Weighted Anderson clusters for the spin-(½, 3/2) Heisenberg chain

Each cell n ∈ ℤ has spins aₙ and bₙ of lengths ½ and 3/2 (ħ = 1), and

H = Σₙ [aₙ·bₙ + bₙ·aₙ₊₁].

Bound the ground-state energy per cell, e, by sharing each coupling among its copies in a finite cluster, equally and then optimally.

Gaps and percentage ranges come from the printed, rounded bounds, and the ranges are rounded outwards (lower ends down, upper ends up).

If the translates of K add up to H, then e is at least K's lowest level. All bounds are verified and rounded outwards. On the consecutive sites b₁, a₂, b₂, equal shares give

K = a₂·b₂ + b₁·a₂.

For total spin 5/2, with b₁ + a₂ of length 1 or 2, the matrix is [[−13/8, 3√7/8], [3√7/8, 5/8]]. The sectors of K begin at −1 for total spin ½ (2 multiplets), −1.5 for 3/2 (2), −2 for 5/2 (2) and 1.5 for 7/2 (1). So e ≥ −2.

On the consecutive sites b₁, a₂, b₂, a₃, b₃ (written b₁…b₃), equal shares give

K = (1/2) (a₂·b₂ + a₃·b₃ + b₁·a₂ + b₂·a₃).

The lowest sectors of K begin at −1.527 for total spin ½ (8 multiplets), −1.705 for 3/2 (13), −1.852 for 5/2 (12) and −1.9841 for 7/2 (8). The lowest is a root of 32λ⁴ − 98λ² + 57λ + 3. So e ≥ −1.985.

The lowest multiplet has ⟨a₂·b₂⟩ = −0.970 and ⟨a₃·b₃⟩ = −1.014; ⟨b₁·a₂⟩ = −1.014 and ⟨b₂·a₃⟩ = −0.970. To first order, moving part of a positive coupling to a copy with a higher mean raises the level. Optimizing and rounding gives

K = 0.52 a₂·b₂ + 0.48 a₃·b₃ + 0.48 b₁·a₂ + 0.52 b₂·a₃.

The lowest sectors of K begin at −1.542 for total spin ½, −1.709 for 3/2, −1.853 for 5/2 and −1.9832 for 7/2. So e ≥ −1.984.

Matrix-product states of bond dimension χ give e ≤ −1.9643 (χ = 2), −1.9671 (χ = 4) and −1.9672 (χ = 8 to 48). For 8 of the 14 clusters tried, picked by their results, the table has the lower bound with equal shares, that level's total spin, and the bound with optimized shares. A gap is the distance to −1.9672 as a fraction of |e| ≈ 1.9672.

cluster | spins | states | equal shares | total spin | gap | optimized | gap | time
b₁a₂b₂ | 3 | 32 | −2 | 5/2 | 1.7% | −2 | 1.7% | 0.01 s
a₁…b₂ | 4 | 64 | −2.136 | 2 | 8.6% | −2 | 1.7% | 0.02 s
b₁…b₃ | 5 | 256 | −1.985 | 7/2 | 0.90% | −1.984 | 0.85% | 0.04 s
a₁…b₃ | 6 | 512 | −2.069 | 3 | 5.2% | −1.983 | 0.80% | 0.08 s
b₁…b₄ | 7 | 2048 | −1.979 | 9/2 | 0.60% | −1.9760 | 0.45% | 0.1 s
a₁…b₄ | 8 | 4096 | −2.040 | 4 | 3.7% | −1.9756 | 0.43% | 0.3 s
a₁…a₅ | 9 | 8192 | −2.083 | 7/2 | 5.9% | −1.9753 | 0.41% | 0.7 s
b₁…b₅ | 9 | 16384 | −1.9757 | 11/2 | 0.43% | −1.9725 | 0.27% | 5 s

So −1.9725 ≤ e ≤ −1.9672. The lower bound comes from the row b₁…b₅, by a separate certificate that is not printed. The cluster a₁…a₅, which cuts b₀·a₁ on the left and a₅·b₅ on the right, leaves an optimized gap of 0.0081, which is 1.5 times the 0.0053 of b₁…b₅, which cuts a₁·b₁ on the left and b₅·a₆ on the right. On b₁…b₄ optimizing gains 0.0030. With the rest kept equal, reweighting aₙ·bₙ alone recovers 24% of the unrounded gain; bₙ·aₙ₊₁ alone, 24% (separate gains need not add up).

On b₁…b₅, the rounded shares below, listed from left to right, prove e ≥ −1.9727. This cluster's −1.9725 in the table above uses the shares before rounding. At the optimum, some state of the lowest level gives all copies of a term one mean. The means are uncertified.

term | copies' means at equal shares | new shares | common mean at the optimum | trial state
aₙ·bₙ | −0.97, −0.98, −0.98, −1.01 | 0.13, 0.39, 0.38, 0.1 | −0.986 | −0.984
bₙ·aₙ₊₁ | −1.01, −0.98, −0.98, −0.97 | 0.1, 0.38, 0.39, 0.13 | −0.986 | −0.984

The classical energy is −1.5, so fluctuations deepen it by 31.1 to 31.5%. Linear spin-wave theory gives −1.9580, above [−1.9725, −1.9672].

With coupling J on bₙ·aₙ₊₁, the cluster b₁…b₃ has these rounded best shares. The upper bounds use χ ≤ 16.

J | equal-share bound | shares of aₙ·bₙ | bₙ·aₙ₊₁ | e ≥ | e ≤
0.25 | −1.3669 | 0.25, 0.75 | 0.05, 0.2 | −131/96 | −1.3601
0.5 | −1.537 | 0.32, 0.68 | 0.14, 0.36 | −1.5352 | −1.5257
1.5 | −2.510 | 0.68, 0.32 | 0.94, 0.56 | −2.508 | −2.489
2 | −3.074 | 0.75, 0.25 | 1.4, 0.6 | −3.071 | −3.051